Replacing the long-range repulsion in a C₁₂H₁₂ non-Kekulé diradical with one square by a short-range lower bound

The molecule is C₁₂H₁₂, with the SMILES [CH2]C(=CC=C)C=C1C(=C)C=C1[CH2]. Its 12 carbons, numbered in that order, have one π orbital each, and the 12 bonds are 1–2–3–4–5, 6–7–8–9, 10–11–12, 2–6, 7–11 and 8–10. The Hamiltonian is H = −t Σ hᵢⱼ + U Σ nᵢ↑nᵢ↓ + Σ Vᵢⱼ(nᵢ − 1)(nⱼ − 1), where hᵢⱼ = Σσ (c†ᵢσ cⱼσ + h.c.) hops along a bond. Here t = 2.4 eV and U = 8 eV. The geometry is idealized as flat, with bonds of 1.4 Å, regular rings, radial bonds from the rings and 120° angles in the chains; 6–2–3–4, 3–2–6–7, 2–3–4–5 and 2–6–7–11 are trans. The last sum has each pair of atoms once. At r Å apart, Vᵢⱼ is the screened form U/(2√(1 + 0.6117r²)) rounded to 0.01 eV, which at the shortest distances gives 2.70 eV at 1.40 Å, 2.17 eV at 1.98 Å and 1.89 eV at 2.39 Å.

E₀ is the lowest energy of this finite Pariser–Parr–Pople model with 12 π electrons. How much of the repulsion can a short-range model keep, while staying below it as an operator?

Bounds are rounded outwards (lower ones down, upper ones up), and the uniform repulsion W is rounded down. Errors come from the printed numbers.

Up to one-body terms the repulsion is ½Σᵢⱼ Vᵢⱼnᵢnⱼ, with Vᵢᵢ = U. Some of its rows are:
atom 1: 8.00, 2.70, 1.87, 1.66, 1.16, 1.87, 1.66, 1.67, 1.89, 1.18, 1.17, 0.93
atom 2: 2.70, 8.00, 2.70, 1.87, 1.31, 2.70, 1.87, 1.53, 1.44, 1.15, 1.28, 1.04
atom 3: 1.87, 2.70, 8.00, 2.70, 1.87, 1.87, 1.31, 1.09, 1.06, 0.89, 0.99, 0.87
atom 4: 1.66, 1.87, 2.70, 8.00, 2.70, 1.31, 1.02, 0.92, 0.96, 0.76, 0.81, 0.71
atom 5: 1.16, 1.31, 1.87, 2.70, 8.00, 1.02, 0.82, 0.75, 0.76, 0.63, 0.68, 0.62
atom 6: 1.87, 2.70, 1.87, 1.31, 1.02, 8.00, 2.70, 1.77, 1.42, 1.42, 1.77, 1.42

Put xᵢ = nᵢ − 1, so that Σxᵢ = 0; all eigenvalues below are on such neutral vectors. If V − W is positive semidefinite on them, dropping ½x·(V − W)x can only lower the energy. This is Onsager's argument, and it leaves the repulsion W and a one-body potential. The simpler model's ground state, tried in the full H, also gives an upper bound. A uniform on-site W can be as large as V's least eigenvalue, 4.577 eV, whose charge pattern is (0.13, −0.27, 0.10, −0.04, 0.01, 0.33, −0.54, 0.44, −0.16, −0.28, 0.42, −0.14). With W = 4.57 eV, the dropped term's mean in H's numerical ground state is spread over V's eigenvectors as follows.

eigenvalue v | ⟨x²⟩ along it | ½(v − 4.57)⟨x²⟩
4.577 | 0.5493 | 0.002
4.750 | 0.5001 | 0.045
4.985 | 0.4698 | 0.097
5.014 | 0.4646 | 0.103
5.319 | 0.4236 | 0.159
5.722 | 0.2520 | 0.145
6.005 | 0.2647 | 0.190
6.453 | 0.1977 | 0.186
7.741 | 0.1392 | 0.221
8.320 | 0.1081 | 0.203
11.821 | 0.0418 | 0.152

A small semidefinite program then chooses, for each of three ranges, a W that is positive semidefinite on neutral vectors and makes that mean nearly least, and V − W ⪰ 0 is checked exactly after rounding. The longest-ranged W is not shown. The table has each entry where some W isn't 0.

atom or pair | V | W on-site | W up to one bond
1 | 8.00 | 5.29 | 5.77
2 | 8.00 | 3.81 | 5.57
3 | 8.00 | 5.51 | 5.18
4 | 8.00 | 3.98 | 5.62
5 | 8.00 | 6.12 | 6.57
6 | 8.00 | 5.10 | 5.39
7 | 8.00 | 4.50 | 5.42
8 | 8.00 | 3.93 | 5.37
9 | 8.00 | 5.56 | 5.58
10 | 8.00 | 5.64 | 5.43
11 | 8.00 | 3.75 | 5.35
12 | 8.00 | 6.04 | 6.24
1–2 | 2.70 | 0 | 0.62
2–3 | 2.70 | 0 | 0.44
2–6 | 2.70 | 0 | 0.46
3–4 | 2.70 | 0 | 0.26
4–5 | 2.70 | 0 | 0.94
6–7 | 2.70 | 0 | 0.44
7–8 | 2.70 | 0 | 0.38
7–11 | 2.70 | 0 | 0.37
8–9 | 2.70 | 0 | 0.49
8–10 | 2.70 | 0 | 0.38
10–11 | 2.70 | 0 | 0.29
11–12 | 2.70 | 0 | 0.73

Each interacting model's energy is certified by Barta's inequality in Lieb's cone of spin-reflection-positive states, in about 11 s. The best determinant found, which breaks spin symmetry with |n↑ − n↓| up to 0.73, gives −19.516 eV, which is 1.839 eV above the last row's upper bound. Errors are measured from that bound, as shares of this correlation energy.

W | largest eigenvalue of V − W | dropped term's mean in H's state | Σ⟨nᵢ↑nᵢ↓⟩ in the simpler model | E₀ ≥ | E₀ ≤ | lower bound's error
none (Hartree) | 11.82 | 9.296 | degenerate | −33.751 | – | 674%
uniform on-site | 7.25 | 1.503 | 1.89 | −22.987 | −21.210 | 89%
on-site | 7.06 | 1.123 | 1.82 | −22.560 | −21.266 | 66%
up to one bond | 5.30 | 0.552 | 1.77 | −21.932 | −21.329 | 31%
up to two bonds | 3.49 | 0.283 | 1.74 | −21.647 | −21.347 | 16%
all of V | 0.00 | 0.000 | 1.71 | −21.356 | −21.355 | –

Cutting V off in the fluctuations x, while keeping the one-body potential, isn't safe. Taking U alone or U and the bonds' Vᵢⱼ as W leaves least eigenvalues of −3.42 and −4.06 eV in V − W, and gives energies of about −17.538 and −21.135 eV, both above E₀.